An atom without the Pauli principle: 6 bosons around a charge 12

In atomic units and in the continuum, six bosons of unit mass around a fixed charge 12 have H = Σ (pᵢ²/2 − 12/rᵢ) + Σ 1/rᵢⱼ, with 15 pairs. Bound the lowest energy E.

Final and intermediate bounds are rounded outwards (lower ones down, upper ones up), with their coefficients rounded in the safe direction. Gaps and percentages come from the printed numbers.

1. No repulsion. All 6 can be in 1s, so E ≥ −6·12²/2 = −432.

2. Pair projections. Let Pᵢ project particle i on e^(−12r), outside which its energy is at least −18. Two particles in e^(−12r) have ⟨r₁₂⟩ = 35/192, so by Cauchy–Schwarz 1/rᵢⱼ ≥ (192/35)PᵢPⱼ. With n = Σ Pᵢ,
H ≥ −108 − 54n + (96/35)n(n − 1).
Raising n lowers this while n < 315/32, so the worst n is 6: E ≥ −108 − 324 + 576/7 = −2448/7 ≥ −349.8.

3. Hulthén screening. With v = δ/(e^(δr) − 1), 6 bosons in the potential −12v have at least S = −3(12 − δ/2)² = −432 + 36δ − 3δ²/4. A cloud with potential Q(1/r − v) turns p²/2 − 12/r into Q/12 of the screened operator plus 1 − Q/12 of the bare one, and each is filled separately. The kernel w = 1/r − v has a positive Fourier transform (Mathieu's inequality), and w(0) = δ/2. So the w-energy of 6 unit charges and a central −Q, self-energies included, isn't negative: Σ 1/rᵢⱼ ≥ QΣ w(rᵢ) − (6 + Q²)δ/4. Here and below, the rows show the best Q from a scan of integers, and a few others.
Q = 3: E ≥ (1/4)S − (3/4)·432 − (6/4 + 9/4)δ ≥ −432 + 5.25δ − 0.1875δ², at least −395.3 for δ = 14.
Q = 4: E ≥ (1/3)S − (2/3)·432 − (6/4 + 16/4)δ ≥ −432 + 6.5δ − 0.25δ², at least −389.8 for δ = 13.
Q = 6: E ≥ (1/2)S − (1/2)·432 − (6/4 + 36/4)δ ≥ −432 + 7.5δ − 0.375δ², at least −394.5 for δ = 10.

4. Onsager's inequality with a fitted potential. The kernel (1 − e^(−μr))/r < 1/r is positive definite, and completing its square about a potential u(r)/r with u(0) = 0 gives Σ 1/rᵢⱼ ≥ Σ u(rᵢ)/rᵢ − ½∫(u′² + u″²/μ²)dr − 3μ. Choose a positive orbital φ with the cusp 12, and read off the Φ = u/r that makes it the ground state of p²/2 − 12/r + Φ. The rows are at and near φ's optimized power.
For φ = y^0.4·e^(−10.28r) with y = 1/(1 + 4.3r), the level is −52.8392 and Φ = 25.0776y + 5.1772y². Then u′ = 19.9004y² + 10.3544y³, u″ = −4.3(39.8008y³ + 31.0632y⁴) and dr = −dy/(4.3y²), so
∫u′² = (19.9004²/3 + 19.9004·5.1772 + 0.8·5.1772²)/4.3 ≤ 59.65, ∫u″² = 4.3·(0.8·19.9004² + 4·19.9004·5.1772 + 36·5.1772²/7) ≤ 3728,
and μ = 10 gives E ≥ −6·52.8392 − 59.65/2 − 3728/(2·10²) − 30 ≥ −395.6.
For φ = y^0.8·e^(−9.6r) with y = 1/(1 + 3r), the level is −46.08 and Φ = 30.24y + 6.48y². Then u′ = 23.76y² + 12.96y³, u″ = −3(47.52y³ + 38.88y⁴) and dr = −dy/(3y²), so
∫u′² = (23.76²/3 + 23.76·6.48 + 0.8·6.48²)/3 ≤ 125.3, ∫u″² = 3·(0.8·23.76² + 4·23.76·6.48 + 36·6.48²/7) ≤ 3851,
and μ = 10 gives E ≥ −6·46.08 − 125.3/2 − 3851/(2·10²) − 30 ≥ −388.4.
For φ = y²·e^(−9.6r) with y = 1/(1 + 1.2r), the level is −46.08 and Φ = 25.92y + 4.32y². Then u′ = 21.6y² + 8.64y³, u″ = −1.2(43.2y³ + 25.92y⁴) and dr = −dy/(1.2y²), so
∫u′² = (21.6²/3 + 21.6·4.32 + 0.8·4.32²)/1.2 ≤ 219.9, ∫u″² = 1.2·(0.8·21.6² + 4·21.6·4.32 + 36·4.32²/7) ≤ 1011,
and μ = 7 gives E ≥ −6·46.08 − 219.9/2 − 1011/(2·7²) − 21 ≥ −417.8.

5. A trial state. All 6 in e^(−ζr), where ⟨1/r₁₂⟩ = 5ζ/8, have ⟨H⟩ = 3ζ² − 72ζ + 75ζ/8. At ζ = 167/16, E ≤ −6·(167/16)²/2 = −83667/256 ≤ −326.8.

Result: −349.8 ≤ E ≤ −326.8. Relative to the trial energy's rise above step 1, 105.2, the gaps are 21.9% (pair projections), 59.9% (Onsager, Hulthén cloud) and 58.6% (Onsager, fitted orbital). The best product state has −327.9 (uncertified), 21.9 above the lower bound and 1.1 below the upper. For the power 0.8, the terms in μ come to about 49.3, or 80.0% of that bound's gap of 61.6.

Second case. Six bosons of unit mass around a fixed charge 18 have H = Σ (pᵢ²/2 − 18/rᵢ) + Σ 1/rᵢⱼ, with 15 pairs.

1. No repulsion. All 6 can be in 1s, so E ≥ −6·18²/2 = −972.

2. Pair projections. Let Pᵢ project particle i on e^(−18r), outside which its energy is at least −81/2. Two particles in e^(−18r) have ⟨r₁₂⟩ = 35/288, so by Cauchy–Schwarz 1/rᵢⱼ ≥ (288/35)PᵢPⱼ. With n = Σ Pᵢ,
H ≥ −243 − 243n/2 + (144/35)n(n − 1).
Raising n lowers this while n < 945/64, so the worst n is 6: E ≥ −243 − 729 + 864/7 = −5940/7 ≥ −848.6.

3. Hulthén screening. With v = δ/(e^(δr) − 1), 6 bosons in the potential −18v have at least S = −3(18 − δ/2)² = −972 + 54δ − 3δ²/4.
Q = 3: E ≥ (1/6)S − (5/6)·972 − (6/4 + 9/4)δ ≥ −972 + 5.25δ − 0.125δ², at least −916.9 for δ = 21.
Q = 4: E ≥ (2/9)S − (7/9)·972 − (6/4 + 16/4)δ ≥ −972 + 6.5δ − 0.1667δ², at least −908.7 for δ = 19.
Q = 6: E ≥ (1/3)S − (2/3)·972 − (6/4 + 36/4)δ ≥ −972 + 7.5δ − 0.25δ², at least −915.8 for δ = 15.

4. Onsager's inequality with a fitted potential. The kernel (1 − e^(−μr))/r < 1/r is positive definite, and completing its square about a potential u(r)/r with u(0) = 0 gives Σ 1/rᵢⱼ ≥ Σ u(rᵢ)/rᵢ − ½∫(u′² + u″²/μ²)dr − 3μ.
For φ = y^0.2·e^(−16.6r) with y = 1/(1 + 7r), the level is −137.78 and Φ = 33.04y + 5.88y². Then u′ = 27.16y² + 11.76y³, u″ = −7(54.32y³ + 35.28y⁴) and dr = −dy/(7y²), so
∫u′² = (27.16²/3 + 27.16·5.88 + 0.8·5.88²)/7 ≤ 61.90, ∫u″² = 7·(0.8·27.16² + 4·27.16·5.88 + 36·5.88²/7) ≤ 9848,
and μ = 15 gives E ≥ −6·137.78 − 61.90/2 − 9848/(2·15²) − 45 ≥ −924.6.
For φ = y^0.5·e^(−15.65r) with y = 1/(1 + 4.7r), the level is −122.46125 and Φ = 47.8225y + 8.28375y². Then u′ = 39.53875y² + 16.5675y³, u″ = −4.7(79.0775y³ + 49.7025y⁴) and dr = −dy/(4.7y²), so
∫u′² = (39.53875²/3 + 39.53875·8.28375 + 0.8·8.28375²)/4.7 ≤ 192.3, ∫u″² = 4.7·(0.8·39.53875² + 4·39.53875·8.28375 + 36·8.28375²/7) ≤ 13700,
and μ = 17 gives E ≥ −6·122.46125 − 192.3/2 − 13700/(2·17²) − 51 ≥ −905.7.
For φ = y·e^(−15.7r) with y = 1/(1 + 2.3r), the level is −123.245 and Φ = 41.4y + 5.29y². Then u′ = 36.11y² + 10.58y³, u″ = −2.3(72.22y³ + 31.74y⁴) and dr = −dy/(2.3y²), so
∫u′² = (36.11²/3 + 36.11·5.29 + 0.8·5.29²)/2.3 ≤ 281.8, ∫u″² = 2.3·(0.8·36.11² + 4·36.11·5.29 + 36·5.29²/7) ≤ 4488,
and μ = 11 gives E ≥ −6·123.245 − 281.8/2 − 4488/(2·11²) − 33 ≥ −932.0.

5. A trial state. All 6 in e^(−ζr), where ⟨1/r₁₂⟩ = 5ζ/8, have ⟨H⟩ = 3ζ² − 108ζ + 75ζ/8. At ζ = 263/16, E ≤ −6·(263/16)²/2 ≤ −810.5.

Result: −848.6 ≤ E ≤ −810.5. Relative to the trial energy's rise above step 1, 161.5, the gaps are 23.6% (pair projections), 60.8% (Onsager, Hulthén cloud) and 58.9% (Onsager, fitted orbital). The best product state has −811.6 (uncertified). For the power 0.5, the terms in μ come to about 74.7, or 78.5% of that bound's gap of 95.2.

Third case. Six bosons of unit mass around a fixed charge 36 have H = Σ (pᵢ²/2 − 36/rᵢ) + Σ 1/rᵢⱼ, with 15 pairs.

1. No repulsion. All 6 can be in 1s, so E ≥ −6·36²/2 = −3888.

2. Pair projections. Let Pᵢ project particle i on e^(−36r), outside which its energy is at least −162. Two particles in e^(−36r) have ⟨r₁₂⟩ = 35/576, so by Cauchy–Schwarz 1/rᵢⱼ ≥ (576/35)PᵢPⱼ. With n = Σ Pᵢ,
H ≥ −972 − 486n + (288/35)n(n − 1).
Raising n lowers this while n < 945/32, so the worst n is 6: E ≥ −972 − 2916 + 1728/7 = −25488/7 ≥ −3641.2.

3. Hulthén screening. With v = δ/(e^(δr) − 1), 6 bosons in the potential −36v have at least S = −3(36 − δ/2)² = −3888 + 108δ − 3δ²/4.
Q = 3: E ≥ (1/12)S − (11/12)·3888 − (6/4 + 9/4)δ ≥ −3888 + 5.25δ − 0.0625δ², at least −3777.8 for δ = 42.
Q = 4: E ≥ (1/9)S − (8/9)·3888 − (6/4 + 16/4)δ ≥ −3888 + 6.5δ − 0.08334δ², at least −3761.3 for δ = 39.
Q = 6: E ≥ (1/6)S − (5/6)·3888 − (6/4 + 36/4)δ ≥ −3888 + 7.5δ − 0.125δ², at least −3775.5 for δ = 30.

4. Onsager's inequality with a fitted potential. The kernel (1 − e^(−μr))/r < 1/r is positive definite, and completing its square about a potential u(r)/r with u(0) = 0 gives Σ 1/rᵢⱼ ≥ Σ u(rᵢ)/rᵢ − ½∫(u′² + u″²/μ²)dr − 3μ.
For φ = y^0.1·e^(−34.5r) with y = 1/(1 + 15r), the level is −595.125 and Φ = 74.25y + 12.375y². Then u′ = 61.875y² + 24.75y³, u″ = −15(123.75y³ + 74.25y⁴) and dr = −dy/(15y²), so
∫u′² = (61.875²/3 + 61.875·12.375 + 0.8·12.375²)/15 ≤ 144.3, ∫u″² = 15·(0.8·61.875² + 4·61.875·12.375 + 36·12.375²/7) ≤ 103700,
and μ = 30 gives E ≥ −6·595.125 − 144.3/2 − 103700/(2·30²) − 90 ≥ −3790.6.
For φ = y^0.22·e^(−33.8r) with y = 1/(1 + 10r), the level is −571.22 and Φ = 96.36y + 13.42y². Then u′ = 82.94y² + 26.84y³, u″ = −10(165.88y³ + 80.52y⁴) and dr = −dy/(10y²), so
∫u′² = (82.94²/3 + 82.94·13.42 + 0.8·13.42²)/10 ≤ 355.1, ∫u″² = 10·(0.8·82.94² + 4·82.94·13.42 + 36·13.42²/7) ≤ 108900,
and μ = 33 gives E ≥ −6·571.22 − 355.1/2 − 108900/(2·33²) − 99 ≥ −3753.9.
For φ = y^0.4·e^(−33.6r) with y = 1/(1 + 6r), the level is −564.48 and Φ = 95.04y + 10.08y². Then u′ = 84.96y² + 20.16y³, u″ = −6(169.92y³ + 60.48y⁴) and dr = −dy/(6y²), so
∫u′² = (84.96²/3 + 84.96·10.08 + 0.8·10.08²)/6 ≤ 557.3, ∫u″² = 6·(0.8·84.96² + 4·84.96·10.08 + 36·10.08²/7) ≤ 58340,
and μ = 27 gives E ≥ −6·564.48 − 557.3/2 − 58340/(2·27²) − 81 ≥ −3786.6.

5. A trial state. All 6 in e^(−ζr), where ⟨1/r₁₂⟩ = 5ζ/8, have ⟨H⟩ = 3ζ² − 216ζ + 75ζ/8. At ζ = 551/16, E ≤ −6·(551/16)²/2 ≤ −3557.8.

Result: −3641.2 ≤ E ≤ −3557.8. Relative to the trial energy's rise above step 1, 330.2, the gaps are 25.3% (pair projections), 61.6% (Onsager, Hulthén cloud) and 59.4% (Onsager, fitted orbital). The best product state has −3558.9 (uncertified). For the power 0.22, the terms in μ come to about 149.0, or 76.0% of that bound's gap of 196.1.